Two strictly correlated electrons in a double dot

In the continuous plane, the density ρ is a sum of normalized Gaussians ∝ exp(−a|r − R|²) with centres R on the z axis: weight 1.1 with a = 1 at z = 0 and weight 0.9 with a = 1 at z = 2. At distance d the two electrons repel with 1/d. V is the least mean repulsion of any plan, a joint distribution of their positions with density ρ.

Bounds on V are rounded outwards (lower ones down, upper ones up). Percentages come from the printed numbers.

Let s be the distance from the z axis. Each electron has ⟨z⟩ = 0.9, a variance of 1.49 in z, and ⟨s²⟩ = 0.500. The mean d² is at most 4(1.49 + 0.500), which would need a fixed centre of mass. As 1/d is falling and convex in d², V ≥ 0.354, which misses by 10% of V (in percentages, the best upper bound below stands for V). Independent electrons would repel by 0.922 (uncertified).

Putting them on opposite sides of the axis keeps ρ and maximizes d² = (z − z′)² + (s + s′)², which leaves a transport problem in the half-plane of (z, s). On a mesh, a plan that pairs cells gives an upper bound. A bilinear Kantorovich potential with u(r) + u(r′) ≤ 1/d everywhere gives V ≥ ∫ρu. Both allow for the curvature of 1/d, at most 2/d³, inside the cells, and for the density beyond the mesh.
cells | V ≥ | V ≤ | gap/V | time
18×6 | 0.358 | 0.401 | 11% | 0.2 s
30×10 | 0.3871 | 0.3963 | 2.3% | 0.5 s
48×16 | 0.39234 | 0.39498 | 0.67% | 2 s
72×24 | 0.39354 | 0.39456 | 0.26% | 23 s
108×36 | 0.39395 | 0.39439 | 0.11% | 220 s

Moving the dots, with their shapes fixed (72×24 cells):
centres | V ≥ | V ≤
0, 0.5 | 0.5490 | 0.5514
0, 1 | 0.5055 | 0.5074
0, 3 | 0.3032 | 0.3039

The rest is uncertified, from the finest mesh. For an electron at a given z, the table has the density per unit length, the mean number to its left, its partner's mean position and distance, u on and off the axis, and half the Hartree potential on the axis, which an independent partner would give. Only the potentials' slopes are comparable.
z | per length | number to the left | partner's z | distance | u, s = 0 | u, s = 0.6 | ½v_H
−1 | 0.23 | 0.09 | 1.4 | 2.5 | 0.114 | 0.097 | 0.78
−0.5 | 0.48 | 0.26 | 1.7 | 2.5 | 0.191 | 0.171 | 1.05
0 | 0.63 | 0.55 | 2.1 | 2.5 | 0.267 | 0.241 | 1.22
0.5 | 0.54 | 0.85 | 2.3 | 2.5 | 0.338 | 0.302 | 1.21
1 | 0.42 | 1.08 | −0.5 | 2.5 | 0.362 | 0.311 | 1.14
1.5 | 0.46 | 1.30 | −0.5 | 2.5 | 0.286 | 0.253 | 1.13
2 | 0.52 | 1.55 | −0.2 | 2.5 | 0.208 | 0.185 | 1.10
2.5 | 0.40 | 1.78 | 0.1 | 2.6 | 0.132 | 0.115 | 0.94
3 | 0.19 | 1.93 | 0.5 | 2.7 | 0.060 | 0.047 | 0.70

The plan has a correlation coefficient of −0.59 along the axis and −0.76 across it. Its mean d² is 6.4957, against the limit of 7.96, and d has mean 2.5443 and spread 0.15. With 1.08 electrons below z = 1, both lie on one side of it with probability 0.08; the least possible is 0.08, and independence gives 0.50.